Order of two Bloch levels at Y in an orthorhombic lattice with space group Pmc2₁

A particle in the infinite continuum has H = −∇² + V, with

V = −0.2 C₁ + 0.2 C₂ + 0.2 C₃ − 0.3 C₄
C₁ = cos y
C₂ = cos x
C₃ = sin y sin z
C₄ = cos x sin y cos z

The coordinates are the phases bᵢ·r of the cell's reciprocal basis, so ∇² = ∂x² + 0.75∂y² + 1.25∂z², with energies in units of ħ²b₁²/2m. Reciprocal vectors G = (h, j, l) have integer entries, and |G|² = h² + 0.75j² + 1.25l².

At Bloch vector k = (0, 1/2, 0), sector A is even under (x, y, z) → (−x, y, z) and (−x, −y, z + π). Sector B is even under (−x, y, z), and odd under (x, −y, z + π). Bound their lowest levels, E_A and E_B, and Δ = E_B − E_A.

Bounds are rounded outwards (lower ones down, upper ones up), and each term in a sum's upper bound is rounded up. Percentages and bounds on Δ come from the printed numbers.

Term by term V ≥ −(0.2×1 + 0.2×1 + 0.2×1 + 0.3×1) = −0.9, and subdividing the cell proves V ≥ v = −0.613.

Sector A has symmetrized waves of kinetic energy 0.1875, 1.1875, 1.4375, …, of which seven are needed.

function | kinetic energy t | mean square
f₁ = cos(y/2) | 0.1875 | 1/2
f₂ = cos x cos(y/2) | 1.1875 | 1/4
f₃ = sin(y/2) sin z | 1.4375 | 1/4
f₄ = cos(3y/2) | 1.6875 | 1/2
f₅ = cos x sin(y/2) cos z | 2.4375 | 1/8
f₆ = sin(3y/2) sin z | 2.9375 | 1/4
f₇ = cos x sin(3y/2) cos z | 3.9375 | 1/8

C₁f₁ = (1/2) f₁ + (1/2) f₄
C₂f₁ = f₂
C₃f₁ = (1/2) f₃ + (1/2) f₆
C₄f₁ = (1/2) f₅ + (1/2) f₇
Vf₁ = −0.1 f₁ + 0.2 f₂ + 0.1 f₃ − 0.1 f₄ − 0.15 f₅ + 0.1 f₆ − 0.15 f₇

So f₁ has energy θ = 0.1875 − 0.1 = 0.0875, and squared couplings (after normalization) w₂ = 0.2²/2 = 0.02, w₃ = 0.1²/2 = 0.005, w₄ = 0.1² = 0.01, w₅ = 0.15²/4 = 0.005625, w₆ = 0.1²/2 = 0.005 and w₇ = 0.15²/4 = 0.005625. W = V − v is nonnegative with mean 0.513 in f₁, so Cauchy–Schwarz gives W ≥ |Wf₁⟩⟨Wf₁|/⟨f₁, Wf₁⟩ (Aronszajn). This rank-one term lifts the lowest level of −∇² + v from −0.4255 to at least E, for any E between that and the next level, 0.5745, at which Σ w/(t + v − E) ≤ 0.513²/(E + 0.4255) − 0.513. At E = 0.033 the left side is 0.02/0.5415 + 0.005/0.7915 + 0.01/1.0415 + 0.005625/1.7915 + 0.005/2.2915 + 0.005625/3.2915 ≤ 0.0370 + 0.0064 + 0.0097 + 0.0032 + 0.0022 + 0.0018 = 0.0603 and the right is at least 0.0609, so E_A ≥ 0.033. V averages −0.1 in f₂, so f₁ + u f₂ has energy (0.0875 + 0.2 u + 0.54375 u²)/(1 + 0.5 u²), and u = −0.2 gives E_A ≤ 0.068.

Sector B starts at t = 0.1875, 1.1875, 1.4375, …, of which seven are needed.

function | t | mean square
g₁ = sin(y/2) | 0.1875 | 1/2
g₂ = cos x sin(y/2) | 1.1875 | 1/4
g₃ = cos(y/2) sin z | 1.4375 | 1/4
g₄ = sin(3y/2) | 1.6875 | 1/2
g₅ = cos x cos(y/2) cos z | 2.4375 | 1/8
g₆ = cos(3y/2) sin z | 2.9375 | 1/4
g₇ = cos x cos(3y/2) cos z | 3.9375 | 1/8

C₁g₁ = −(1/2) g₁ + (1/2) g₄
C₂g₁ = g₂
C₃g₁ = (1/2) g₃ − (1/2) g₆
C₄g₁ = (1/2) g₅ − (1/2) g₇
Vg₁ = 0.1 g₁ + 0.2 g₂ + 0.1 g₃ − 0.1 g₄ − 0.15 g₅ − 0.1 g₆ + 0.15 g₇

Here θ = 0.1875 + 0.1 = 0.2875, and w₂ = 0.2²/2 = 0.02, w₃ = 0.1²/2 = 0.005, w₄ = 0.1² = 0.01, w₅ = 0.15²/4 = 0.005625, w₆ = 0.1²/2 = 0.005 and w₇ = 0.15²/4 = 0.005625. Now W has mean 0.713, and E = 0.213 lies between −0.4255 and 0.5745. The sum is 0.02/0.3615 + 0.005/0.6115 + 0.01/0.8615 + 0.005625/1.6115 + 0.005/2.1115 + 0.005625/3.1115 ≤ 0.0554 + 0.0082 + 0.0117 + 0.0035 + 0.0024 + 0.0019 = 0.0831, against 0.713²/0.6385 − 0.713 ≥ 0.0831, so E_B ≥ 0.213. V averages 0.1 in g₂, so g₁ + u g₂ has energy (0.2875 + 0.2 u + 0.64375 u²)/(1 + 0.5 u²), and u = −0.2 gives E_B ≤ 0.268.

So far 0.145 ≤ Δ ≤ 0.235, which already puts A lower. Now let P project on a sector's n functions of least kinetic energy, listed above or not. Ritz's upper bound ignores the rest. Schur's lower bound keeps the couplings to them, but lowers V to −0.613 among them. Aronszajn's lowers W = V + 0.613 ≥ 0 to WP(PWP)⁻¹PW, and also bounds the second level, which Temple's inequality needs.

sector | n | Ritz (upper) | Schur | Aronszajn | Temple | (upper − best lower)/splitting | time
A | 1 | 0.088 | 0.028 | 0.033 | −0.006 | 28% | 4 ms
A | 4 | 0.065 | 0.047 | 0.048 | 0.037 | 8.7% | 5 ms
A | 10 | 0.0547 | 0.0525 | 0.0526 | 0.0480 | 1.1% | 4 ms
A | 22 | 0.052912 | 0.052878 | 0.052879 | 0.052713 | 0.017% | 8 ms
A | 51 | 0.05288177 | 0.05288169 | 0.05288169 | 0.05288090 | 4.1×10⁻⁵% | 9 ms
B | 1 | 0.288 | 0.205 | 0.213 | 0.142 | 38% | 6 ms
B | 4 | 0.264 | 0.242 | 0.243 | 0.230 | 11% | 6 ms
B | 10 | 0.2507 | 0.2487 | 0.2488 | 0.2446 | 0.97% | 6 ms
B | 22 | 0.249120 | 0.249078 | 0.249078 | 0.248861 | 0.021% | 7 ms
B | 51 | 0.24908183 | 0.24908175 | 0.24908175 | 0.24908095 | 4.1×10⁻⁵% | 13 ms

Hence 0.19619998 ≤ Δ ≤ 0.19620014, and A is lower. Among all the levels at this k (uncertified), E_A is band 1 and E_B is band 2.

First-order perturbation theory gives Δ = 0.2. Second order gives 0.0875 − 0.02/1 − 0.005/1.25 − 0.01/1.5 − 0.005625/2.25 − 0.005/2.75 − 0.005625/3.75 ≈ 0.05102 for A, which is provably too low, by about 0.95% of |Δ|. For B it gives 0.2875 − 0.02/1 − 0.005/1.25 − 0.01/1.5 − 0.005625/2.25 − 0.005/2.75 − 0.005625/3.75 ≈ 0.25102, which is provably too high, by about 0.99% of |Δ|.

Against E_B ≈ 0.249082, at n = 10 the Ritz value, 0.250622, is 0.001540 too high and the Schur bound, 0.248799, is 0.000283 too low. The omitted part of the state has mean kinetic energy 4.0 and mean potential −0.04 (uncertified), where the bound assumes −0.613. Giving every omitted function the least of their kinetic energies, 3.9375, makes the Schur bound 0.248738, which multiplies its error by 1.2. Using the floor −0.9 instead makes the Schur bound 0.248615, which multiplies its error by 1.7.